BC₂¹⁶⁺ as a scalene triangle: a lower bound from the local energy of a combination of Slater functions

An electron moves around these fixed nuclei, with positions (x, y, z) in bohr:
  1: charge 5 at (−0.05, −0.14, 0)
  2: charge 6 at (0.16, 0.01, 0)
  3: charge 6 at (−0.13, 0.06, 0)
E is the ground-state energy. In atomic units, without the constant repulsion between the nuclei, H = −∇²/2 + V, where V is the sum over the nuclei of −(charge)/(distance from the nucleus). Write Δ for ∇².
A variational calculation with many Gaussians gives E ≈ −66.752 (computed). The task is to prove a lower bound without a basis set.

Terms that are alike share a coefficient, and are written as sums:
  Σ is over all the nuclei
  Σ_B is over nucleus 2
  Σ_C is over nucleus 3
  Σ_K is over the pair (1, 3), 0.22 apart
  Σ_L is over the pair (1, 2), 0.26 apart
  Σ_M is over the pair (2, 3), 0.29 apart
  Σ_T is over the triple (1, 2, 3)
Inside a sum, a, b and d are the electron's distances from the first, second and third nucleus. So |∇a| = 1 and Δa = 2/a, and c = ∇a·∇b is the cosine of the angle between the directions to the two nuclei. Also r² = x² + y² + z².

For a positive function P, which may have cusps but no kink across a surface, the local energy of φ = P is
  W = Hφ/φ = V − ΔP/(2P).
For any state ψ, integration by parts gives ⟨ψ|H − W|ψ⟩ = ∫|∇ψ − ψ∇φ/φ|²/2 ≥ 0, so E ≥ inf W (Barta's inequality). If P is a linear combination of fixed functions, W ≥ a given bound is one linear constraint on the coefficients for each point, so the best bound comes from linear programs, and needs no integrals. Only a few constraints are active. Adding a multiple of f to P changes W at the rate ((V − W)f − Δf/2)/P. The sum of these rates, weighted by the active constraints' Lagrange multipliers, is the rate at which the best bound starts to change, so it gives the coefficient's sign. The exception is an f that outgrows P far away, as a negative coefficient would then make P negative. Limits are for ε → 0⁺. Where W diverges, the constraint is that its leading coefficient is not negative, and the rates are those of that coefficient. The rates use the printed coefficients. Multipliers and optimized values are only computed. The multipliers add up to 1, apart from those where W diverges, and negligible ones are left out. “Proved” means that P > 0 and W ≥ the bound were verified for all configurations by interval arithmetic on boxes, with 1/r as a coordinate far away, and with each pole bounded through its coefficient. Proved bounds are rounded down, and the gaps and their percentages come from the bounds and E as printed.

Far away, W tends to −k²/2 if P falls off as exp(−kr), so the bound can only approach E if k ≤ √(−2E) ≈ 11.6. Start with equal orbitals on all the nuclei, P = Σ(exp(−10a)). At a nucleus, W has a pole with coefficient 10/P minus the charge. For one nucleus of each kind:
  nucleus 1: P ≈ 1.192, coefficient 3.389
  nucleus 2: P ≈ 1.128, coefficient 2.865
  nucleus 3: P ≈ 1.169, coefficient 2.554
No pole is negative, and E ≥ −97 is proved, which leaves a gap of 30 to the computed E. W is lowest at (0, 0, 0), 0.14 from nucleus 3, which is constraint (1).

Each new term comes from a scan of simple ones, with exponents and constants sized from the variational calculation. Every candidate in turn is added, with all the coefficients roughly optimized, and is set aside if that fails or makes them very large. One of the rest is picked by how close its bound comes to the computed E, with a penalty for a long formula. The other candidates shown are sampled afterwards, favouring those that gain, but leaving out any that beat it or nearly tie. Pairs of the candidates shown are tried too, though some may be skipped. A pair is kept only if it looks clearly better than those tried that include the term picked and have no tiny coefficient. The search also tries dropping a term that it added earlier. These tries are reported only when they are adopted.

Round 1. About 130 candidates are tried for a term βf, including these:
  f = exp(−15√(0.03 + r²)), Δf = (225r²/(0.03 + r²) + 15r²/((0.03 + r²)√(0.03 + r²)) − 45/√(0.03 + r²)) exp(−15√(0.03 + r²)).
  f = Σ_C(exp(−15a)), Δf = Σ_C((225 − 30/a) exp(−15a)).
  f = Σ_T(exp(−3.4a − 3.4b − 3.4d)).
  f = Σ_K(b exp(−10a)), Δf = Σ_K((2/b − 20b/a + 100b − 20c) exp(−10a)). It outgrows P far away, so β ≥ 0.
With all the coefficients optimized again:
  f | rate at (1) | best β | bound
  exp(−15√(0.03 + r²)) | 13 | 9.3 | −80.3
  Σ_C(exp(−15a)) | −4.3 | −0.33 | −94.8
  Σ_T(exp(−3.4a − 3.4b − 3.4d)) | 16 | 4.9 | −73.4
  Σ_K(b exp(−10a)) | −2.6 | no gain (meaning under about 1% of what is left to gain)
Keep Σ_T(exp(−3.4a − 3.4b − 3.4d)), so that P = Σ(exp(−10a)) + β Σ_T(exp(−3.4a − 3.4b − 3.4d)).
With β = 5, E ≥ −73.4 is proved, which leaves a gap of 6.6.
At the optimum, the active constraint is:
  (1) (−0.16, −0.02, 0), 0.085 from nucleus 3: multiplier 1

Round 2. About 130 candidates are tried for a term γf, including these:
  f = Σ_L((a + b) exp(−5a − 5b)), Δf = Σ_L((2/a + 2/b − 40 − 10a/b − 10b/a + 50a + 50b − 20c + 50ac + 50bc) exp(−5a − 5b)). It outgrows P far away, so γ ≥ 0.
  f = Σ_K(exp(−2a − 8b)), Δf = Σ_K((−4/a − 16/b + 68 + 32c) exp(−2a − 8b)).
  f = Σ_L((b² − a²) exp(−15b)), Δf = Σ_L((30a²/b − 90b − 225a² + 60ac + 225b²) exp(−15b)).
  f = Σ_M(exp(−5a − 5b)), Δf = Σ_M((−10/a − 10/b + 50 + 50c) exp(−5a − 5b)).
With all the coefficients optimized again:
  f | rate at (1) | best γ | bound
  Σ_L((a + b) exp(−5a − 5b)) | −0.81 | no gain
  Σ_K(exp(−2a − 8b)) | 8.7 | 0.49 | −70.3
  Σ_L((b² − a²) exp(−15b)) | −0.011 | no gain
  Σ_M(exp(−5a − 5b)) | −0.77 | −0.67 | −72.8
Keep Σ_K(exp(−2a − 8b)), so that P = Σ(exp(−10a)) + β Σ_T(exp(−3.4a − 3.4b − 3.4d)) + γ Σ_K(exp(−2a − 8b)).
With γ = 0.5 and β = 6, E ≥ −70.4 is proved, which leaves a gap of 3.6.
At the optimum, the active constraints are:
  (1) (0.15, −0.08, 0), 0.091 from nucleus 2: multiplier 0.65
  (2) (−0.18, −0.05, 0), 0.12 from nucleus 3: multiplier 0.35

Round 3. So far k = 10. Try other values in P = Σ(exp(−ka)) + β Σ_T(exp(−ka/3 − kb/3 − kd/3)) + γ Σ_K(exp(−0.2ka − 0.8kb)), with k/3 rounded up to two digits, optimizing the coefficients for each:
  k = 8.3: −82.6
  k = 9.2: −74.6
  k = 10: −70.3
  k = 11: −72.7
So k stays at 10.

Round 4. About 120 candidates are tried for a term δf, including these:
  f = Σ_M((a + b) exp(−5a − 5b)), Δf = Σ_M((2/a + 2/b − 40 − 10a/b − 10b/a + 50a + 50b − 20c + 50ac + 50bc) exp(−5a − 5b)). It outgrows P far away, so δ ≥ 0.
  f = Σ_K((b − a) exp(−10b)), Δf = Σ_K((−2/a + 2/b − 40 + 20a/b − 100a + 100b + 20c) exp(−10b)).
  f = z² exp(−15√(0.03 + r²)), Δf = (2 + 225r²z²/(0.03 + r²) + 15r²z²/((0.03 + r²)√(0.03 + r²)) − 105z²/√(0.03 + r²)) exp(−15√(0.03 + r²)).
  f = Σ_B(exp(−10a)), Δf = Σ_B((100 − 20/a) exp(−10a)).
  f = Σ_K((a + b)² exp(−5a − 5b)), Δf = Σ_K((4(a + b)/a − 10(a + b)²/a + 4(a + b)/b − 10(a + b)²/b + 4(1 + c) − 40(1 + c)(a + b) + 50(1 + c)(a + b)²) exp(−5a − 5b)). It outgrows P far away, so δ ≥ 0.
With all the coefficients optimized again:
  f | rates at (1), (2) | weighted sum | best δ | bound
  Σ_M((a + b) exp(−5a − 5b)) | −0.14, −0.068 | −0.11 | no gain
  Σ_K((b − a) exp(−10b)) | −0.053, 2.1 | 0.70 | 0.29 | −70.1
  z² exp(−15√(0.03 + r²)) | −0.019, −0.016 | −0.018 | −28 | −69.8
  Σ_B(exp(−10a)) | 6.4, −1.1 | 3.8 | 0.33 | −69.5
  Σ_K((a + b)² exp(−5a − 5b)) | −0.29, −0.59 | −0.40 | no gain
Keep Σ_B(exp(−10a)), so that P = Σ(exp(−10a)) + β Σ_T(exp(−3.4a − 3.4b − 3.4d)) + γ Σ_K(exp(−2a − 8b)) + δ Σ_B(exp(−10a)).
With δ = 0.3, γ = 0.9 and β = 7, E ≥ −69.6 is proved, which leaves a gap of 2.8.
At the optimum, the active constraints are:
  (1) (−0.16, −0.12, 0), 0.11 from nucleus 1: multiplier 0.57
  (2) (0.11, 0.11, 0), 0.11 from nucleus 2: multiplier 0.29
  (3) (−0.08, 0.13, 0), 0.086 from nucleus 3: multiplier 0.14

Round 5. About 120 candidates are tried for a term ηf, including these:
  f = Σ_K((a − b) exp(−10a)), Δf = Σ_K((2/a − 2/b − 40 + 20b/a + 100a − 100b + 20c) exp(−10a)).
  f = Σ_L(ab exp(−7.5a − 7.5b)), Δf = Σ_L((2a/b + 2b/a − 15a(2 + c) − 15b(2 + c) + 2c + 112.5ab(1 + c)) exp(−7.5a − 7.5b)).
  f = Σ_M(a exp(−10b)), Δf = Σ_M((2/a − 20a/b + 100a − 20c) exp(−10b)). It outgrows P far away, so η ≥ 0.
  f = z² exp(−10√(0.1 + r²))/(0.1 + r²), Δf = (2/(0.1 + r²) − 70z²/((0.1 + r²)√(0.1 + r²)) − 14z²/(0.1 + r²)² + 100r²z²/(0.1 + r²)² + 50r²z²/((0.1 + r²)²√(0.1 + r²)) + 8r²z²/(0.1 + r²)³) exp(−10√(0.1 + r²)).
  f = Σ_C(a² exp(−10a)), Δf = Σ_C((6 − 60a + 100a²) exp(−10a)). It outgrows P far away, so η ≥ 0.
  f = Σ_M((b² − a²) exp(−15b)), Δf = Σ_M((30a²/b − 90b − 225a² + 60ac + 225b²) exp(−15b)).
  f = Σ_L(exp(−5a − 10b)), Δf = Σ_L((−10/a − 20/b + 125 + 100c) exp(−5a − 10b)).
With all the coefficients optimized again:
  f | rates at (1), (2), (3) | weighted sum | best η | bound
  Σ_K((a − b) exp(−10a)) | 1.2, 0.057, 0.016 | 0.70 | 0.23 | −69.42
  Σ_L(ab exp(−7.5a − 7.5b)) | 0.011, 0.016, −0.016 | 0.0087 | 12 | −69.40
  Σ_M(a exp(−10b)) | −0.52, −0.95, 0.37 | −0.52 | no gain
  z² exp(−10√(0.1 + r²))/(0.1 + r²) | −0.11, −0.17, −0.14 | −0.13 | −3.6 | −69.03
  Σ_C(a² exp(−10a)) | −0.0044, −0.011, −0.28 | −0.045 | no gain
  Σ_M((b² − a²) exp(−15b)) | 0.21, 0.083, 0.41 | 0.20 | 0.46 | −69.40
  Σ_L(exp(−5a − 10b)) | −0.69, −0.39, −0.79 | −0.62 | no gain
Keep z² exp(−10√(0.1 + r²))/(0.1 + r²), so that P = Σ(exp(−10a)) + β Σ_T(exp(−3.4a − 3.4b − 3.4d)) + γ Σ_K(exp(−2a − 8b)) + δ Σ_B(exp(−10a)) + ηz² exp(−10√(0.1 + r²))/(0.1 + r²).
With η = −3.6, δ = 0.3, γ = 0.9 and β = 7.35, E ≥ −69.1 is proved, which leaves a gap of 2.3.
The search went further, but those steps are left out, as each gained little or was not proved.

In all, P = Σ(exp(−10a)) + 7.35 Σ_T(exp(−3.4a − 3.4b − 3.4d)) + 0.9 Σ_K(exp(−2a − 8b)) + 0.3 Σ_B(exp(−10a)) − 3.6z² exp(−10√(0.1 + r²))/(0.1 + r²)
gives E ≥ −69.1. The gap is 3.5% of the binding energy, −E.